Twelve strictly correlated electrons in a dome-shaped dot with an exponential core

In the continuous plane, twelve electrons have a density ρ that is the sum of a part ∝ exp(−2r), holding 2, and a part ∝ (1 − r²/100) for r < 10, holding 10. Pairs at distance d repel with w = 1/d − 1/√(d² + 16). V is the least mean repulsion of any plan, a joint distribution of the 12 positions with density ρ.

Bounds on V are rounded outwards (lower ones down, upper ones up), and percentages come from the printed numbers unless stated otherwise.

A first bound uses only ∫r²ρ = 2·1.5 + 10·(100/3) = 1009/3. As Σ_{i<j} d² = 12Σ|r_i|² − |Σr_i|², the mean d² of the 66 pairs is at most (2/11)·(1009/3) ≈ 61.2, and since w is falling and convex in d², V is at least 66 times w at that d²: V ≥ 0.92.

Upper bounds. The mean number N(r) within r is 1, 2, … at r = 0.752, 1.46, 2.38, 3.27, 4.05, 4.75, 5.41, 6.06, 6.73, 7.43, 8.27. Cut ρ into 2400 thin annuli of equal weight, deal them into 200 equally likely configurations, optimize each one's angles and rotate it at random. Placing electrons at N(r) = t, 1 + t, 2 + t, … for 0 < t < 1 gives V ≤ 2.9770, the zigzag t, 2 − t, 2 + t, 4 − t, 4 + t, … gives 2.9033, and annealing the deal gives 2.8932 (13 s).

Lower bounds. Suppose w ≥ g = u(r) + u(r′) + Σ_{l≤L} K_l(r, r′) cos lθ at all radii and mutual angles θ, where each kernel K_l is positive semidefinite. Summed over all pairs and self-pairs, its term is a sum of squared multipole moments, which average at least those of ρ (zero for l > 0). So V ≥ 11∫ρu + ½∬ρρK₀ − ½Σ∫ρK_l(r, r). A semidefinite program finds g in 20 radial splines, and interval arithmetic checks it everywhere, lowering it slightly where needed. Gaps to the best plan are relative to its repulsion:
L | unknowns | V ≥ | gap | time | g at r = r′ = 4.7
0 | 210 | 1.7782 | 39% | 4 s | 0.0085
1 | 420 | 2.4890 | 14% | 5 s | 0.0210 + 0.0205 cos θ
2 | 630 | 2.7432 | 5.2% | 7 s | 0.0339 + 0.0402 cos θ + 0.0148 cos 2θ
3 | 840 | 2.8432 | 1.7% | 10 s | 0.0446 + 0.0572 cos θ + 0.0273 cos 2θ + 0.0089 cos 3θ
4 | 1050 | 2.8792 | 0.48% | 11 s | 0.0513 + 0.0675 cos θ + 0.0353 cos 2θ + 0.0147 cos 3θ + 0.0041 cos 4θ
6 | 1470 | 2.8868 | 0.22% | 14 s | 0.0541 + 0.0719 cos θ + 0.0389 cos 2θ + 0.0175 cos 3θ + 0.0061 cos 4θ + 0.0013 cos 5θ
8 | 1890 | 2.8869 | 0.22% | 22 s | 0.0540 + 0.0717 cos θ + 0.0387 cos 2θ + 0.0174 cos 3θ + 0.0061 cos 4θ + 0.0013 cos 5θ
Terms of g under 0.00005 in size are left out.

So 2.8869 ≤ V ≤ 2.8932. What follows is uncertified. In the best plan, multipole fluctuations account for 9% of the unrounded gap (l = 0), 13% (l = 1), 6% (l = 2), 6% (l = 3), 6% (l = 4) and 3% (l = 5). The rest is any other l, w − g on the plan's pairs, and discretization.

The bound's derivative approximates the Kantorovich potential v = δV/δρ; a trap −v would balance the repulsion. The last three columns are averages over the best plan, for an electron at r and for the count within r:
r | N(r) | ρ | v − v(9.3) | outward force | distance to nearest neighbour | count's variance
0.26 | 0.21 | 0.82 | 1.65 | 0.33 | 1.6 | 0.16
0.51 | 0.60 | 0.52 | 1.56 | 0.45 | 1.5 | 0.24
1.3 | 1.80 | 0.16 | 1.15 | 0.50 | 1.7 | 0.22
2.4 | 3.02 | 0.070 | 0.730 | 0.28 | 2.4 | 0.09
3.4 | 4.16 | 0.058 | 0.510 | 0.18 | 3.1 | 0.56
4.3 | 5.35 | 0.052 | 0.373 | 0.13 | 3.6 | 0.38
5.1 | 6.52 | 0.047 | 0.277 | 0.11 | 4.0 | 0.94
5.9 | 7.75 | 0.042 | 0.199 | 0.090 | 4.4 | 0.73
6.7 | 8.96 | 0.035 | 0.135 | 0.072 | 4.8 | 0.41
7.6 | 10.22 | 0.027 | 0.0769 | 0.056 | 5.1 | 0.62
8.7 | 11.41 | 0.015 | 0.0232 | 0.042 | 5.5 | 0.27
9.3 | 11.82 | 0.0086 | 0 | 0.035 | 6.0 | 0.15

How closely the rounded series for g follow w at r = r′ = 4.7 (rounded and not yet lowered, they can slightly exceed it):
θ | w | L = 1 | L = 2 | L = 4 | L = 8
15° | 0.5760 | 0.0408 | 0.0855 | 0.1595 | 0.1725
30° | 0.1974 | 0.0388 | 0.0761 | 0.1254 | 0.1313
45° | 0.0921 | 0.0355 | 0.0623 | 0.0845 | 0.0854
60° | 0.0507 | 0.0313 | 0.0466 | 0.0507 | 0.0507
75° | 0.0315 | 0.0263 | 0.0315 | 0.0299 | 0.0310
90° | 0.0215 | 0.0210 | 0.0191 | 0.0201 | 0.0214
105° | 0.0159 | 0.0157 | 0.0107 | 0.0157 | 0.0160
120° | 0.0126 | 0.0108 | 0.0064 | 0.0126 | 0.0125
150° | 0.0093 | 0.0032 | 0.0065 | 0.0084 | 0.0093
180° | 0.0085 | 0.0005 | 0.0085 | 0.0085 | 0.0084

Each program's dual is a relaxed pair distribution. In any plan 12 + 2⟨Σ_{i<j} cos lθ⟩ is a mean square, but these distributions need to keep it nonnegative only for l ≤ L:
l | L = 1 | L = 2 | L = 4 | L = 8 | plan
1 | 0.1 | 0.3 | 0.5 | 0.6 | 0.9
2 | −110 | 0.8 | 1.0 | 1.3 | 0.8
3 | 40 | −94 | 2.7 | 2.3 | 3
4 | 117 | 51 | 8 | 11 | 9
5 | −30 | 17 | −37 | 1.6 | 1.4
6 | −68 | 88 | 64 | 8 | 4

Some of the plan's configurations, as radii and angles from the outermost, with their repulsion before rounding:
8.0 at 0°, 7.9 at 106°, 6.6 at 53°, 5.7 at 207°, 5.6 at 258°, 5.6 at 312°, 5.6 at 153°, 2.9 at 12°, 2.8 at 94°, 1.6 at 285°, 1.6 at 183°, 0.17 at 53°: repulsion 2.94
8.6 at 0°, 7.6 at 108°, 6.7 at 259°, 6.6 at 53°, 5.7 at 312°, 5.1 at 155°, 4.9 at 210°, 3.2 at 7°, 2.7 at 89°, 2.0 at 277°, 1.2 at 177°, 0.33 at 14°: repulsion 2.90
9.4 at 0°, 7.1 at 81°, 7.1 at 279°, 6.7 at 137°, 6.7 at 223°, 4.5 at 327°, 4.5 at 32°, 3.7 at 180°, 2.5 at 101°, 2.5 at 259°, 0.97 at 0°, 0.45 at 180°: repulsion 2.82
9.0 at 0°, 7.7 at 74°, 7.5 at 134°, 6.5 at 275°, 6.1 at 222°, 4.4 at 325°, 4.1 at 31°, 3.9 at 174°, 3.1 at 100°, 2.0 at 257°, 0.87 at 0°, 0.57 at 161°: repulsion 2.86
8.5 at 0°, 7.9 at 70°, 7.8 at 133°, 6.3 at 275°, 6.0 at 222°, 4.3 at 324°, 4.1 at 172°, 3.9 at 32°, 3.4 at 100°, 1.9 at 254°, 0.77 at 358°, 0.69 at 153°: repulsion 2.88